Seven quantum particles joined as a network of 11 bonds: bounds from springs

Seven distinguishable particles of mass 1, except that number 1 has mass 4, move in the three-dimensional continuum at zero total momentum. They are bonded along 12, 14, 15, 23, 24, 25, 26, 27, 36, 37, 67, and H = Σpᵢ²/2mᵢ + Σ_bonds v(r), with ħ = 1. Bound the ground-state energy E for v = −1/√r and v = r⁴.

Bounds are rounded outwards (lower ones down, upper ones up), and the constants in their formulas in the safe direction; error margins can move even an exact value by one in its last digit. Percentages come from the printed numbers.

If the kinetic energy is at least Σap², with each p conjugate to its bond, then E is at least the sum of the lowest levels e(a) of ap² + v. The naive split divides each particle's 1/2m equally among its bonds. Any springs kr²/2 on the bonds give a split that wastes nothing: if their ground state has ⟨r²⟩ = (3/2)D on a bond, then a = kD²/2 and p = Σₗ⟨rₗ·r⟩pₗ/⟨r²⟩ (optimized Hall–Post). In the tables D, a and e are rounded down in turn, and sums count each bond of a row. For k = 1 the normal modes' z = ω² solve (z − 2)(z − 4)²(4z³ − 39z² + 84z − 40) = 0, and are 0.671, 2, 2.15, 4, 4, 6.93, so Σω = ΣD ≈ 10.33.
bonds | naive a | D | a
12 | 1/24 + 1/12 = 1/8 | 0.68957 | 0.23775
14, 15 | 1/24 + 1/4 = 7/24 | 0.87526 | 0.38304
23, 26, 27 | 1/12 + 1/6 = 1/4 | 0.93558 | 0.43765
24, 25 | 1/12 + 1/4 = 1/3 | 1.04267 | 0.54358
36, 37, 67 | 1/6 + 1/6 = 1/3 | 0.99999 | 0.49999

For v = −1/√r, scaling gives e(a) ≥ −0.438042/a^(1/3). The best springs obey k ∝ 1/D^(5/4), solved by iteration (0.07 s) and rounded.
bond | naive e | e at k = 1 | tuned k | D | a | e
12 | −0.8761 | −0.7071 | 1 | 0.7952 | 0.3161 | −0.6431
14 (×2) | −0.6606 | −0.6032 | 0.67 | 1.0951 | 0.4017 | −0.5937
23 (×3) | −0.6954 | −0.5770 | 0.56 | 1.2621 | 0.4460 | −0.5734
24 (×2) | −0.6318 | −0.5368 | 0.51 | 1.3575 | 0.4699 | −0.5635
36 (×3) | −0.6318 | −0.5520 | 0.49 | 1.4037 | 0.4827 | −0.5585
Summing over bonds gives E ≥ −7.4425 (naive), −6.3741 (k = 1) and −6.3532 (tuned k). Parabolas α + 0.0881 kr²/2 that touch v lie above it, so envelope theory gives Σα + (3/2)Σω ≤ −8.7153 + 11.7470 × √0.0881, and E ≤ −5.2285. A Gaussian with variances sD has ⟨H⟩ ≤ 2.9368/s − 8.9903/s^(1/4), so E ≤ −6.1675 at s = 1.43. Write it as exp(−ρ²/4s). Any function of this hyperradius ρ sees at most −0.65263∇² − 18.190/√ρ in 18 dimensions, the operator that reproduces those terms, so E ≤ −6.2012.
Thus −6.3532 ≤ E ≤ −6.2012. Relative to the best upper bound, the three splits fall short by 20%, 2.8% and 2.5%, and the envelope misses by 16%. Tuning the springs closes 12% of the gap left at k = 1.

For v = r⁴, scaling gives e(a) ≥ 3.79967 a^(2/3). The best springs obey k ∝ D, solved by iteration (0.06 s) and rounded.
bond | naive e | e at k = 1 | tuned k | D | a | e
12 | 0.949 | 1.4582 | 0.7 | 0.75729 | 0.20072 | 1.3025
14 (×2) | 1.671 | 2.0040 | 0.86 | 0.93100 | 0.37270 | 1.9678
23 (×3) | 1.507 | 2.1902 | 0.91 | 0.97498 | 0.43251 | 2.1730
24 (×2) | 1.826 | 2.5307 | 1 | 1.07804 | 0.58108 | 2.6458
36 (×3) | 1.826 | 2.3936 | 0.96 | 1.02733 | 0.50659 | 2.4146
Summing over bonds gives E ≥ 17.942 (naive), 24.2790 (k = 1) and 24.2925 (tuned k). Parabolas α + 3.46 kr²/2 that touch v lie below it, so envelope theory gives Σα + (3/2)Σω ≥ −6.898 + 14.861 × √3.46, and E ≥ 20.745. A Gaussian with variances sD has ⟨H⟩ ≤ 3.7155/s + 159.75 s², so E ≤ 24.600 at s = 0.227. Functions of its hyperradius see at most −0.82567∇² + 0.44376 ρ⁴ in 18 dimensions, so E ≤ 24.519.
Thus 24.2925 ≤ E ≤ 24.519. Relative to the best upper bound, the three splits fall short by 27%, 0.98% and 0.92%, and the envelope misses by 15%. Tuning the springs closes 6% of the gap left at k = 1.